A renormalized lower bound for the spin-1 Heisenberg chain with single-ion anisotropy and a field along x

Each site n ∈ ℤ has a spin Sₙ of length 1 (ħ = 1), and

H = Σₙ [Sₙ·Sₙ₊₁ − 0.5 (Sᶻₙ)² − 3 Sˣₙ].

Bound the ground-state energy per site, e, by consistent marginals that a matrix-product tensor compresses.

Bounds are rounded outwards (lower ones down, upper ones up). Gaps come from the printed numbers.

Turning every second spin by π about x makes the summand SˣₙSˣₙ₊₁ − SʸₙSʸₙ₊₁ − SᶻₙSᶻₙ₊₁ − 0.5 (Sᶻₙ)² − 3 Sˣₙ, and all below is in that frame. Take the matrix-product state with A(+) = [[12, −2], [2, 1]], A(0) = [[6, 4], [−4, 4]] and A(−) = [[1, 4], [−4, 2]]. On the entries 11, 12, 22 of a symmetric M, its transfer map M → ΣAMAᵀ is [[181, 8, 36], [−4, 2, 22], [36, −44, 21]], with leading eigenvalue 188.72. Contracting with the left and right fixed points [[0.824, −0.003], [−0.003, 0.176]] and [[0.824, 0.003], [0.003, 0.176]] (shown rounded) gives ⟨SˣₙSˣₙ₊₁⟩ = 0.2540, ⟨SʸₙSʸₙ₊₁⟩ = 0.1899, ⟨SᶻₙSᶻₙ₊₁⟩ = 0.4961, ⟨(Sᶻₙ)²⟩ = 0.7777 and ⟨Sˣₙ⟩ = 0.5906, so e ≤ −2.5926. Bond dimension χ = 48 gives e ≤ −2.59592. The best product state found has −2.50282, which puts the correlation energy at about 0.09310. Gaps to −2.59592, in brackets below, are fractions of that.

Minimizing the energy over density matrices of a window whose left and right marginals agree gives e ≥ −2.881 on 2 sites (306%), −2.681 on 3 (91%), −2.626 on 4 (32%) and −2.620 on 5 (26%), the last in 7 s.

Beyond four sites, keep only ω = (1⊗W⊗1)ρ(1⊗W⊗1)ᵀ, of side 9χ², where W sends the inner spins to the product of their matrices: ++ → [[140, −26], [26, −3]], +0 → [[80, 40], [8, 12]], +− → [[20, 44], [−2, 10]], 0+ → [[80, −8], [−40, 12]], 00 → [[20, 40], [−40, 0]], 0− → [[−10, 32], [−20, −8]], −+ → [[20, 2], [−44, 10]], −0 → [[−10, 20], [−32, −8]], −− → [[−15, 12], [−12, −12]], and so on. If R and L multiply in one more spin's matrix on the right and on the left, the next length's ω′ ⪰ 0 has tr_right ω′ = (1⊗R)ω(1⊗R)ᵀ and tr_left ω′ = (L⊗1)ω(L⊗1)ᵀ. The state is also averaged over the rotation by π about x, which the four-site ρ must respect. The true state meets all these conditions whatever the tensor, so each entry below is a lower bound on e. A column ends when it stalls, closes the gap or grows costly.

sites | side of ρ | the tensor above | a χ = 3 tensor with energy −2.59551
6 | 729 | −2.607 (12%), 0.3 s | −2.6050 (9.8%), 2 s
8 | 6561 | −2.6024 (7.0%), 0.3 s | −2.6007 (5.1%), 5 s
12 | 3¹² | −2.6006 (5.0%), 0.5 s | −2.5971 (1.3%), 9 s
16 | 3¹⁶ | −2.6005 (4.9%), 0.9 s | −2.59666 (0.79%), 13 s
24 | 3²⁴ | −2.6005 (4.9%), 2 s | −2.59658 (0.71%), 33 s

Compression leaves a gap of 0.00066 at best in this table, 36 times smaller than the 0.02408 of five full sites. A random χ = 2 tensor gives −2.609 (14%) on 12 sites. Altogether −2.59658 ≤ e ≤ −2.59592. The lower bound comes from the table's entry for 24 sites and χ = 3, and the upper from the state with χ = 48, by separate certificates that are not printed.

uncertified mean, in the turned frame | optimum on 24 sites, χ = 3 | a trial state of large χ
SˣₙSˣₙ₊₁ | 0.2465 | 0.2480
SʸₙSʸₙ₊₁ | 0.1965 | 0.1914
SᶻₙSᶻₙ₊₁ | 0.5065 | 0.5106
(Sᶻₙ)² | 0.7766 | 0.7787
Sˣₙ | 0.5839 | 0.5842